Lower bounds from smaller clusters, for charges (−1, +3, +1, −1, −2) of masses (10, 3, 3, 1, 1)

Five point charges move in continuous three-dimensional space, with H = Σ pᵢ²/2mᵢ + Σᵢ<ⱼ qᵢqⱼ/rᵢⱼ and ħ = 1. Particles 1 to 5 have charges −1, +3, +1, −1, −2 and masses 10, 3, 3, 1, 1. E is the bottom of the spectrum, at zero total momentum. Labels such as 12 name groups of particles. Bound E by splitting H.

Bounds are rounded outwards (lower ones down, upper ones up), with each ν in the sums over pairs rounded down. Gaps, and percentages of them, come from the printed numbers.

If H is split into pieces, E is at least the sum of their ground energies. An attraction −g/r with kinetic energy νk²/2, where the momentum k is conjugate to the separation, has the ground energy −g²/(2ν). An isolated pair has ν = 1/mᵢ + 1/mⱼ:
attracting pairs | g | ν | energy alone
12 | 3 | 13/30 | −10.38
13 | 1 | 13/30 | −15/13
24 | 3 | 4/3 | −3.375
25 | 6 | 4/3 | −13.5
34 | 1 | 4/3 | −0.375
35 | 2 | 4/3 | −1.5

Drop the repulsions (14, 15, 23, 45) and divide each particle's kinetic energy equally among its attractions. Rounded down, the pairs get ν₁₂ = ν₁₃ = 0.1611; ν₂₄ = ν₂₅ = ν₃₄ = ν₃₅ = 11/18, so E ≥ −½[9/0.1611 + 1/0.1611 + 9/(11/18) + 36/(11/18) + 1/(11/18) + 4/(11/18)] ≥ −71.946. Better, particle 1 gives all to 12; 2 gives all to 12; 3 gives 0.44 to 13 and 0.56 to 35; 4 gives 0.75 to 24 and 0.25 to 34; 5 gives 0.89 to 25 and 0.11 to 35. Then ν₁₂ = 13/30; ν₁₃ = 0.1466; ν₂₄ = 0.75; ν₂₅ = 0.89; ν₃₄ = 0.25; ν₃₅ = 0.2966, and E ≥ −½[9/(13/30) + 1/0.1466 + 9/0.75 + 36/0.89 + 1/0.25 + 4/0.2966] ≥ −48.764.

At zero total momentum p₁ can be eliminated, and any combination Σcₙpₙ with cⱼ − cᵢ = 1 (and c₁ = 0) is conjugate to the separation of i and j. A semidefinite program picks
k₁₂ = p₂ + 0.317p₃ + 0.444p₄ + 0.615p₅, ν₁₂ = 0.387
k₁₃ = 0.118p₂ + p₃ + 0.247p₄ + 0.214p₅, ν₁₃ = 0.211
k₂₄ = −0.087p₂ + 0.054p₃ + 0.913p₄ − 0.021p₅, ν₂₄ = 0.979
k₂₅ = −0.166p₂ + 0.111p₃ + 0.016p₄ + 0.834p₅, ν₂₅ = 1.18
k₃₄ = 0.017p₂ − 0.265p₃ + 0.735p₄ − 0.012p₅, ν₃₄ = 0.356
k₃₅ = 0.073p₂ − 0.517p₃ − 0.044p₄ + 0.483p₅, ν₃₅ = 0.522
To three decimals, Σνk² is 0.433p₂² + 0.432p₃² + 1.099p₄² + 1.099p₅² + 0.2p₂·p₃ + 0.2p₂·p₄ + 0.2p₂·p₅ + 0.199p₃·p₄ + 0.199p₃·p₅ + 0.199p₄·p₅, and twice the kinetic energy is 0.433p₂² + 0.433p₃² + 1.1p₄² + 1.1p₅² + 0.2p₂·p₃ + 0.2p₂·p₄ + 0.2p₂·p₅ + 0.2p₃·p₄ + 0.2p₃·p₅ + 0.2p₄·p₅. Unrounded, the latter minus the former is positive semidefinite. So E ≥ −½[9/0.387 + 1/0.211 + 9/0.979 + 36/1.18 + 1/0.356 + 4/0.522] ≥ −39.085.

A triple can also keep part of a repulsion. Each takes a positive part of the kinetic form, which fixes its three ν (rounded here, with their shares of the isolated values; the rest of each is spent in triples that lack that pair). Its energy is at least inf (hφ)/φ for its Hamiltonian h and any φ > 0 (Barta). Here log φ is a polynomial of 255 terms in compactified distances, and Bernstein expansions verify the infimum. With optimized shares:
123: potential −0.75/r₁₂ − 1/r₁₃ + 0.99/r₂₃, with ν₁₂ = 0.1128 (26%), ν₁₃ = 0.2000 (46%), ν₂₃ = 0.1127 (17%). Its pair 13 alone would have −2.500, and the triple is above −2.5275.
124: potential −0.6/r₁₂ − 1.02/r₂₄ + 1/r₁₄, with ν₁₂ = 0.09282 (21%), ν₂₄ = 0.26674 (20%), ν₁₄ = 0.08065 (7.3%). Its pair 24 alone would have −1.950, and the triple is above −1.9648.
125: potential −1.65/r₁₂ − 3.12/r₂₅ + 2/r₁₅, with ν₁₂ = 0.2237 (52%), ν₂₅ = 0.6067 (46%), ν₁₅ = 0.3379 (31%). Its pair 25 alone would have −8.022, and the triple is above −8.2449.
245: potential −1.86/r₂₄ − 1.38/r₂₅ + 1.78/r₄₅, with ν₂₄ = 0.6017 (45%), ν₂₅ = 0.3353 (25%), ν₄₅ = 0.5630 (28%). Its pair 24 alone would have −2.875, and the triple is above −2.9052.
345: potential −0.62/r₃₄ − 0.18/r₃₅ + 0.22/r₄₅, with ν₃₄ = 0.4877 (37%), ν₃₅ = 0.1270 (9.5%), ν₄₅ = 0.1419 (7.1%). Its pair 34 alone would have −0.3941, and the triple is above −0.3976.
234: potential −0.12/r₂₄ − 0.38/r₃₄ + 0.09/r₂₃, with ν₂₄ = 0.1978 (15%), ν₃₄ = 0.3377 (25%), ν₂₃ = 0.0192 (2.9%). Its pair 34 alone would have −0.2138, and the triple is above −0.2419.
235: potential −1.5/r₂₅ − 1.82/r₃₅ + 1.92/r₂₃, with ν₂₅ = 0.3827 (29%), ν₃₅ = 0.6251 (47%), ν₂₃ = 0.0562 (8.4%). Its pair 25 alone would have −2.940, and the triple is above −2.9591.
No attraction goes to 134 or 135. So E ≥ −2.5275 − 1.9648 − 8.2449 − 2.9052 − 0.3976 − 0.2419 − 2.9591 ≥ −19.241.

From above, 300 correlated Gaussians give E ≤ −18.445, in ball arithmetic. Relative to that energy:
pieces | E ≥ | gap | seconds
pairs, equal shares | −71.946 | 290% | –
pairs, tuned shares | −48.764 | 164% | –
pairs, mixed momenta | −39.085 | 112% | 0.05
triples | −19.241 | 4.3% | 160
Thus −19.241 ≤ E ≤ −18.445, from the row for triples. Triples close 96% of the gap that pairs leave.

The rest is uncertified. The triples' own trial energies add up to −19.106, so up to about 17% of their gap comes from bounding them, and the rest from the splitting. With the repulsions dropped, the best triples would give about −38.2. In the Gaussian state the repulsion is 0.0105 (14), 5.82 (15), 0.0315 (23) and 0.0210 (45), or 29% of the pairs' gap of 20.640. Each triple's mean in that state exceeds its bound. The last column is the loss, relative to |E|, of the best splitting without that triple and its copies.
triple | mean | excess, over all copies | loss without it
123 | −2.4409 | 0.0866 | 4.4%
124 | −1.8940 | 0.0708 | 3.4%
125 | −8.0275 | 0.2174 | 35%
245 | −2.6862 | 0.2190 | 8.8%
345 | −0.3189 | 0.0787 | under 0.5%
234 | −0.1897 | 0.0522 | under 0.5%
235 | −2.8886 | 0.0705 | 16%

The relaxations' optimal ⟨1/r⟩, beside the Gaussian state's:
pairs | coupling | pairs' optimum | triples' optimum | Gaussians
12 | −3 | 7.75 | 6.1 | 6.40
13 | −1 | 4.74 | 1.3 | 0.0105
14 | +1 | dropped | 0.78 | 0.0105
15 | +2 | dropped | 2.5 | 2.91
23 | +3 | dropped | 0.88 | 0.0105
24 | −3 | 3.06 | 1.0 | 0.0105
25 | −6 | 5.08 | 3.6 | 3.80
34 | −1 | 2.81 | 1.2 | 0.750
35 | −2 | 3.83 | 1.2 | 0.0105
45 | +2 | dropped | 0.63 | 0.0105